Magnetization curves of an Ising model on the oblique lattice, with J₁, J₂, J₃, J₅ and J₅′

The infinite oblique lattice consists of the integer points (x, y), with metric R² = 3x² + 2xy + 4y². Each site has a spin σ = ±1, and H = Σ J σᵢσⱼ, counting each pair once, with couplings labelled by symmetry class.

class | R² | example | pairs per site
1 | 3 | (0,0) to (1,0) | 1
2 | 4 | (0,0) to (0,1) | 1
3 | 5 | (1,0) to (0,1) | 1
5 | 12 | (2,0) to (0,1), no site at its midpoint | 1
5′ | 12 | (0,0) to (2,0), a site at its midpoint | 1

Bound the least energy per site E₀ at each magnetization M from 0 to 1, for (J₁, J₂, J₃, J₅, J₅′) = (4, 2, 1, −1, 1), (8, 2, −6, 4, 3), (12, 5, 6, 3, 5), (10, 8, 6, 6, −1) and (20, 9, 9, 18, 15).

With spatial averages M = ⟨σ⟩ and C = ⟨σᵢσⱼ⟩, the energy per site is E = J₁C₁ + J₂C₂ + J₃C₃ + J₅C₅ + J₅′C₅′. An inequality that holds in every state of a small cluster can be averaged over all the cluster's symmetry images. That makes it a linear constraint on these moments in any configuration, periodic or not. Below, a, b, c, … are the values on a cluster's sites, in order, and brackets give the classes of their pairs. Coexisting domains of two structures attain the chord between their points (M, E). Kanamori's method proves a chord to be E₀ by writing E minus the chord as a sum of nonnegative terms.

For (4, 2, 1, −1, 1), E = 4C₁ + 2C₂ + C₃ − C₅ + C₅′. A search of periodic cells suggests these structures, with moments (M, C₁, C₂, C₃, C₅, C₅′):
I: σ = −1 only where x + 2y ≡ 0, 1 mod 4 (4-site cell); (0, 0, −1, 0, 1, −1); E = −4
II: σ = −1 only where x − y ≡ 0 mod 3 (3-site cell); (1/3, −1/3, −1/3, −1/3, 1, −1/3); E = −11/3
III: σ = +1 everywhere; (1, 1, 1, 1, 1, 1); E = 7

On the pair a (0,0), b (2,0) [in class 5′], L₁ = ⟨(1−a)(1−b)⟩ = 1 − 2M + C₅′ ≥ 0.
On the triangle a (1,0), b (2,0), c (0,1) [ab in class 1; ac in 3; bc in 5], ⟨(a+b−c)²⟩ = 3 + 2C₁ − 2C₃ − 2C₅ ≥ 1, as the sum is odd, so L₂ = 1 + C₁ − C₃ − C₅ ≥ 0.
On (0,0), (1,0), (0,1) [ab in 1; ac in 2; bc in 3], (a+b+c)² ≥ 1 gives L₃ = 1 + C₁ + C₂ + C₃ ≥ 0.
On (0,0), (1,0), (2,0) [ab, bc in 1; ac in 5′], (a+b+c)² ≥ 1 gives L₄ = 1 + 2C₁ + C₅′ ≥ 0.
Chord I–II is exact, as E − (M − 4) = (1/2)L₁ + L₂ + 2L₃ + (1/2)L₄ ≥ 0.
On (1,0), (0,1) [in class 3], L₅ = ⟨(1−a)(1−b)⟩ = 1 − 2M + C₃ ≥ 0.
On (0,0), (0,1) [in class 2], L₆ = ⟨(1−a)(1−b)⟩ = 1 − 2M + C₂ ≥ 0.
On (0,0), (1,0) [in class 1], L₇ = ⟨(1−a)(1−b)⟩ = 1 − 2M + C₁ ≥ 0.
Chord II–III is exact, as E − (16M − 9) = L₁ + L₂ + 2L₅ + 2L₆ + 3L₇ ≥ 0.

So in a field, with energy E − hM, M = 0 for 0 < h < 1, M = 1/3 for 1 < h < 16 and M = 1 for h > 16. A linear program at fixed M also bounds E₀, starting from the range that the one-site moment leaves each term alone (Fréchet's inequalities). The table gives its bound at the M of I and II as larger clusters are admitted, and the worst gap there, relative to the 40/9 by which II beats a random arrangement with the same M, which has E = 7/9.

M | 0 | 1/3 | gap
each term alone (Fréchet) | −9 | −11/3 | 113%
plus L on ≤ 3 sites | −4 | −11/3 | 0

For (8, 2, −6, 4, 3), E = 8C₁ + 2C₂ − 6C₃ + 4C₅ + 3C₅′. The candidates are:
IV: σ = −1 only where x + y ≡ 0 mod 2 (2-site cell); (0, −1, −1, 1, −1, 1); E = −17
V: σ = −1 only where x + y ≡ 0 mod 3 (3-site cell); (1/3, −1/3, −1/3, 1, −1/3, −1/3); E = −35/3
III: M = 1, E = 11

On (2,0), (0,1) [in class 5], L₈ = ⟨(1−a)(1−b)⟩ = 1 − 2M + C₅ ≥ 0.
Chord IV–V is exact, as E − (16M − 17) = 3L₄ + 2L₆ + 2L₇ + 4L₈ + 6(1 − C₃) ≥ 0.
Chord V–III is exact, as E − (34M − 23) = 3L₁ + 2L₆ + 8L₇ + 4L₈ + 6(1 − C₃) ≥ 0.
So M = 0 for 0 < h < 16, M = 1/3 for 16 < h < 34 and M = 1 for h > 34. At M = 0 the linear program's bound, with Fréchet's inequalities always kept, drops from −17 to −23 without L₄. No other single L matters there.

For (12, 5, 6, 3, 5), E = 12C₁ + 5C₂ + 6C₃ + 3C₅ + 5C₅′. The candidates are:
VI: σ = −1 only where x − y ≡ 0, 1 mod 4 (4-site cell); (0, 0, 0, −1, 0, −1); E = −11
II: M = 1/3, E = −19/3
VII: σ = −1 only where x − y ≡ 0 mod 4 (4-site cell); (1/2, 0, 0, 0, 0, 0); E = 0
III: M = 1, E = 31

On a (0,0), b (1,0), c (2,0), d (0,1) [ab, bc in 1; ad in 2; bd in 3; cd in 5; ac in 5′], ⟨(a+b+c+d−1)²⟩ = 5 − 8M + 4C₁ + 2C₂ + 2C₃ + 2C₅ + 2C₅′ ≥ 1, so L₉ = 2 − 4M + 2C₁ + C₂ + C₃ + C₅ + C₅′ ≥ 0.
Chord VI–II is exact, as E − (14M − 11) = 2L₃ + 2L₄ + L₅ + 3L₉ ≥ 0.
Chord II–VII is exact, as E − (38M − 19) = 2L₁ + 3L₅ + 2L₆ + 6L₇ + 3L₉ ≥ 0.
Chord VII–III is exact, as E − (62M − 31) = 5L₁ + 6L₅ + 5L₆ + 12L₇ + 3L₈ ≥ 0.
So M = 0 for 0 < h < 14, M = 1/3 for 14 < h < 38, M = 1/2 for 38 < h < 62 and M = 1 for h > 62. At M = 0 the linear program's bound drops from −11 to −15 without L₃, −15 without L₄ and −14 without L₉. No other single L matters there.

For (10, 8, 6, 6, −1), E = 10C₁ + 8C₂ + 6C₃ + 6C₅ − C₅′. The candidates are:
IV: M = 0, E = −19
VIII: σ = −1 only where 2x + y ≡ 0 mod 4 (4-site cell); (1/2, 0, 0, 0, 0, 1); E = −1
III: M = 1, E = 29

On the parallelogram a (0,0), b (1,0), c (−1,1), d (0,1) [ab, cd in 1; ad in 2; ac, bd in 3; bc in 5], ⟨(a+b+c+d−1)²⟩ = 5 − 8M + 4C₁ + 2C₂ + 4C₃ + 2C₅ ≥ 1, so L₁₀ = 2 − 4M + 2C₁ + C₂ + 2C₃ + C₅ ≥ 0.
Chord IV–VIII is exact, as E − (36M − 19) = 5L₆ + 4L₇ + 3L₈ + 3L₁₀ + (1 − C₅′) ≥ 0.
Chord VIII–III is exact, as E − (60M − 31) = 6L₅ + 8L₆ + 10L₇ + 6L₈ + (1 − C₅′) ≥ 0.
So M = 0 for 0 < h < 36, M = 1/2 for 36 < h < 60 and M = 1 for h > 60.

For (20, 9, 9, 18, 15), E = 20C₁ + 9C₂ + 9C₃ + 18C₅ + 15C₅′. The candidates are:
VI: M = 0, E = −24
IX: σ = −1 only where x − y ≡ 0, 1 mod 5 (5-site cell); (1/5, 1/5, 1/5, −3/5, −3/5, −3/5); E = −97/5
V: M = 1/3, E = −35/3
VII: M = 1/2, E = 0
III: M = 1, E = 71

On (0,0), (2,0), (0,1) [ac in 2; bc in 5; ab in 5′], (a+b+c)² ≥ 1 gives L₁₁ = 1 + C₂ + C₅ + C₅′ ≥ 0.
On the sites of L₂, (a+b+c)² ≥ 1 gives L₁₂ = 1 + C₁ + C₃ + C₅ ≥ 0.
On a (0,0), b (1,0), c (2,0), d (3,0), e (−2,1), f (−1,1), g (0,1), k (1,1), add these lines, whose means follow the arrows:
  −(a + c + e + g) − 2(b + d + f + k) → −12M
  2(bc + cd + fg) + ab + ef + gk → 9C₁
  2bk + ag → 3C₂
  af + bg + ck → 3C₃
  2(bf + dk) + ae + cg → 6C₅
  2(bd + fk) + ac + eg → 6C₅′
Over 2⁸ states the least sum is −9, so L₁₃ = 3 − 4M + 3C₁ + C₂ + C₃ + 2C₅ + 2C₅′ ≥ 0.
Chord VI–IX is exact, as E − (23M − 24) = (1/2)L₁ + (7/2)L₁₁ + (7/2)L₁₂ + (11/2)L₁₃ ≥ 0.
Chord IX–V is exact, as E − (58M − 31) = 4L₁ + 7L₈ + 7L₉ + 2L₁₃ ≥ 0.
Chord V–VII is exact, as E − (70M − 35) = 6L₁ + 2L₇ + 9L₈ + 9L₉ ≥ 0.
Chord VII–III is exact, as E − (142M − 71) = 15L₁ + 9L₅ + 9L₆ + 20L₇ + 18L₈ ≥ 0.
So M = 0 for 0 < h < 23, M = 1/5 for 23 < h < 58, M = 1/3 for 58 < h < 70, M = 1/2 for 70 < h < 142 and M = 1 for h > 142. At M = 0 the linear program's bound drops from −24 to −31 without L₁₁ and −133/5 without L₁₂. No other single L matters there.

The searches whose results were kept took 0.2 s, with candidate clusters and inequalities already listed.